Two proposed lower bounds for LiH³⁺ at R = 0.2

In atomic units and in the continuum, h = −∇²/2 − 3/r₁ − 1/r₂, with the centres fixed 0.2 apart. E is its lowest level.
Test these claims.
(a) Give the centres 1/2 and 1/2 of the kinetic energy: E ≥ −(9/2)/(1/2) − (1/2)/(1/2).
(b) The 1s orbital of the first centre is that atom's exact ground state, so perturbing it to first order gives E ≥ −9/2 − 1·(1 − 1.6·e^(−1.2))/0.2.

Final and intermediate bounds are rounded outwards (lower ones down, upper ones up) unless marked otherwise, with their coefficients and those of P rounded in the safe direction. Gaps come from the printed bounds.

1. A bound that holds. Put ξ = (r₁ + r₂)/0.2, η = (r₂ − r₁)/0.2, x = (1 − η)/2 and ψ = (ξ + c)^σ·e^(βη − pξ)P(x), with σ = 0.8/(2p) − 1. Then hψ/ψ + 2p²/0.2² = (GP/P − f)/(2r₁r₂), where y = 1/(ξ + c),
f = σ[2pc + σ + 1 − 2(p(c² − 1) + cσ)y + (σ − 1)(c² − 1)y²] and GP = x(1 − x)(4(p² − β²)P + 4βP′ − P″) + (1 − 2x)((2β − 0.4)P − P′).
By Barta's inequality, P > 0 and GP ≥ P·max f prove that h is at least −2p²/R², with R the distance between the centres. P comes from the power series, and a polynomial is nonnegative on [0, 1] if its coefficients' running sums are.
At p = 0.386, σ = 0.8/0.772 − 1 ≈ 0.036269, and c = 1 gives f ≤ 0.0656 − 0.0026y ≤ 0.0656 for 0 < y ≤ 1/2.
With β = 0.15, P = 1 − 0.166x + 0.075x² has GP − 0.0656P = 0.0004 + 0.0018736x + 0.004002656x² + 0.046942144x³ − 0.0379488x⁴, with running sums 0.0004, 0.0022736, 0.006276256, 0.0532184, 0.0152696.
So E ≥ −2·0.386²/0.2² ≥ −7.450.

2. A trial state. Take e^(−0.38ξ)Y with Y = 1 + 0.2η + 0.04η². The volume element is (ξ² − η²)dξ dη. So for charges Z₁ and Z₂ and a decay rate w in ξ, ⟨h⟩ = 2⟨w²(ξ² − 1) + (1 − η²)Y′²/Y² − R(Z₁ + Z₂)ξ − R(Z₁ − Z₂)η⟩/(R²⟨ξ² − η²⟩), with separate averages over ξ and η. The weight e^(−0.76ξ) on ξ > 1 gives ⟨ξ⟩ = 44/19 and ⟨ξ²⟩ = 2561/361. Also
Y² = 1 + 0.4η + 0.12η² + 0.016η³ + 0.0016η⁴ and (1 − η²)Y′² = 0.04 + 0.032η − 0.0336η² − 0.032η³ − 0.0064η⁴.
The weight Y² has mean 1.04032 on |η| < 1, and gives ⟨η⟩ = 1280/9753, ⟨η²⟩ = 23465/68271 and ⟨(1 − η²)Y′²/Y²⟩ = 86/3251. So
⟨h⟩ ≈ 2(0.38²·6.0942 + 0.026453 − 0.8·2.3158 − 0.4·0.13124)/(0.2²(7.0942 − 0.34370)), and ⟨h⟩ ≤ −7.397.

3. The claims.
(a) comes to −10, and is sound. The best share for the first is 3/4, which gives −8.
(b) comes to −7.091 (rounded down), and is false: the trial state lies at least 0.306 below it. E is concave in the second charge, so its tangent is an upper bound.

Result: −7.450 ≤ E ≤ −7.397. Relative to the trial state's total binding, 7.397, the gaps are 0.72% (local energy) and 35.2% (claim (a)).